Weighted cluster bounds for the Kondo–Heisenberg model on the zigzag ladder at n = 1

Spin-½ electrons move on an infinite one-dimensional lattice. Each site i also has a localized spin ½, labelled i′. The bonds are of two types:
  α (first neighbours): j–(j+1), with t = 1, J′ = 1
  β (second neighbours): j–(j+2), with t = −0.5, J′ = 0.25
Each site has four bonds.

  H = Σ_bonds [−t T_ij + J′ S_i′·S_j′] + Σ_sites J_K S_i·S_i′,

with T_ij = Σ_σ (c†_iσ c_jσ + h.c.), n_i = n_i↑ + n_i↓ and S_i the spin at i. Here J_K = 4. There is n = 1 electron per site, and e is the ground-state energy per site. How well do clusters of 2 to 5 sites bound e from below?

Bounds are rounded outwards (lower ones down, upper ones up), and levels are rounded down unless marked “about”. Unless stated otherwise, gaps and percentages come from the printed numbers.

Single bonds. Sharing each site's terms equally among its bonds writes H as a sum of two-site operators h.
  α, 1 per cell: h = −T_12 + (S_1·S_1′ + S_1′·S_2′ + S_2·S_2′). With N = 0 to 4 electrons the lowest levels are −0.75, −0.5 − 0.5√7 ≥ −1.8229, −0.75 − 0.5√19 ≥ −2.9295, −0.5 − 0.5√7 ≥ −1.8229 and −0.75.
  β, 1 per cell: h = 0.5 T_12 + 0.25 S_1′·S_2′ + (S_1·S_1′ + S_2·S_2′). The levels are −0.1875, −0.3125 − 0.125√37 ≥ −1.0729, −1.7503, −0.3125 − 0.125√37 ≥ −1.0729 and −0.1875.
The minima add, so e ≥ −2.9295 − 1.7503 = −4.6798.

Upper bounds come from trial states. Uncorrelated sites, filled at random so as to minimize just the on-site terms, have energy −3. A Fermi sea among frozen local spins (hardly any net spin) gives e ≤ −1.8651. Matrix-product states of bond dimension 16 and 40 give e ≤ −3.2876 and −3.2892. A gap is the distance from a lower bound to −3.2892, relative to the energy −3 + 3.2892 = 0.2892 gained over the uncorrelated sites.

Anderson's clusters. Averaging a ground state over the lattice's symmetries keeps its energy and gives equivalent terms equal means. So if a cluster operator h has the same total coefficient, for each type of term, as one cell of H − μ Σ n_i, then e − μ = ⟨h⟩, which is at least the lowest level λ of h over all sectors of particle number and Sᶻ. Each bound has its own best μ, and a cluster's means refer to a mixture of the lowest states of h with the right density. The table gives the lower bound on e when each total is shared equally, and when the shares are optimized.
row | sites | shape | bonds | largest sector | equal weights | optimized | gap | seconds
(a) | 0 1 2 | triangle | 2α 1β | 56 | −3.5463 | −3.5397 | 87% | <0.1
(b) | 0 1 2 3 | two triangles | 3α 2β | 346 | −3.4367 | −3.3477 | 20% | 0.3
(c) | 0 1 2 3 4 | three triangles | 4α 3β | 2252 | −3.3949 | −3.3022 | 4.5% | 3
Optimized, (b) with 4 sites beats every equal-weight row.

Number the sites as listed, from 1. Row (a) has bonds α 12 23, β 13. Its optimized weights, at μ = 0, round to
  h = −(T_12 + T_23)/2 + 0.5 T_13 + 2.34(S_1·S_1′ + S_3·S_3′)/2 + 1.66 S_2·S_2′ + (S_1′·S_2′ + S_2′·S_3′)/2 + 0.25 S_1′·S_3′ − 0.03(n_1 + n_3)/2 + 0.03 n_2.
With 0, 1, 2, … electrons the lowest levels are about −0.44, −1.82, −2.73, −3.540, −3.01, −1.93, −0.44. The proved minimum gives e ≥ −3.5397.

Row (b) has bonds α 12 23 34, β 13 24. Its optimized weights, at μ = 0.1, round to
  h = −0.53(T_12 + T_34)/2 − 0.47 T_23 + 0.5(T_13 + T_24)/2 + 0.08(S_1·S_1′ + S_4·S_4′)/2 + 3.92(S_2·S_2′ + S_3·S_3′)/2 + 0.44(S_1′·S_2′ + S_3′·S_4′)/2 + 0.56 S_2′·S_3′ + 0.25(S_1′·S_3′ + S_2′·S_4′)/2 − 0.05(n_1 + n_4)/2 − 0.05(n_2 + n_3)/2.
The levels are about −0.45, −1.97, −3.27, −3.39, −3.448, −3.447, −3.431, −2.21, −0.65. The proved minimum gives e ≥ −3.4477 + 0.1 = −3.3477.

Row (c) has bonds α 12 23 34 45, β 13 24 35. In its certificate, at μ = −0.07, h is the sum over rows of the coefficient times the average of the operators.
operators | equal share | mean at equal shares (uncertified) | optimized coefficient, rounded
T_ij on α bonds, total −1:
  T_12, T_45 | 1/2 | 0.59 | −0.09
  T_23, T_34 | 1/2 | 0.54 | −0.91
T_ij on β bonds, total 0.5:
  T_13, T_35 | 2/3 | −0.25 | 0.44
  T_24 | 1/3 | −0.24 | 0.06
S_i·S_i′, total 4:
  S_1·S_1′, S_5·S_5′ | 2/5 | −0.67 | 0.03
  S_2·S_2′, S_4·S_4′ | 2/5 | −0.62 | 0.63
  S_3·S_3′ | 1/5 | −0.61 | 3.34
S_i′·S_j′ on α bonds, total 1:
  S_1′·S_2′, S_4′·S_5′ | 1/2 | −0.16 | 0.14
  S_2′·S_3′, S_3′·S_4′ | 1/2 | −0.14 | 0.86
S_i′·S_j′ on β bonds, total 0.25:
  S_1′·S_3′, S_3′·S_5′ | 2/3 | −0.02 | 0.16
  S_2′·S_4′ | 1/3 | −0.02 | 0.09
n_i, total 0.07:
  n_1, n_5 | 2/5 | 0.99 | 0.02
  n_2, n_4 | 2/5 | 1.01 | 0.11
  n_3 | 1/5 | 1.00 | −0.06
The levels are about −0.43, −2.87, −3.05, −3.216, −3.226, −3.232, −3.215, −3.191, −2.97, −2.64, −0.29. The proved minimum gives e ≥ −3.2323 − 0.07 = −3.3023. A separate certificate, not shown, has less rounded coefficients, and its own minimum over all particle numbers gives −3.3022. Equal weights let ⟨S_3·S_3′⟩ exceed ⟨S_1·S_1′⟩ by 0.06, and the optimum brings both to about −0.66.

Reweighting (c) gains 0.0927, or 88% of its gap at equal weights. By the unrounded bounds of separate runs, reweighting only S_i·S_i′ with S_i′·S_j′ gives 60% of that gain, only T_ij gives 1% and only n_i gives under 1%. Reweighting all but S_i·S_i′ with S_i′·S_j′ gives 1%, all but T_ij gives 61% and all but n_i gives 99%.

The gap 0.0130 of (c) splits among the terms of H by the difference of their uncertified means:
term | coefficient per site | mean in the bound | in the best trial state | part of the gap
T_ij on α bonds | −1 | 0.45725 | 0.43768 | 0.0196
T_ij on β bonds | 0.5 | −0.19082 | −0.15229 | 0.0193
S_i·S_i′ | 4 | −0.65814 | −0.66685 | −0.0348
S_i′·S_j′ on α bonds | 1 | −0.11448 | −0.10676 | 0.0077
S_i′·S_j′ on β bonds | 0.25 | −0.00986 | −0.00513 | 0.0012

Result: −3.3022 ≤ e ≤ −3.2892, a gap of 4.5%. The lower bound comes from the separate certificate for row (c).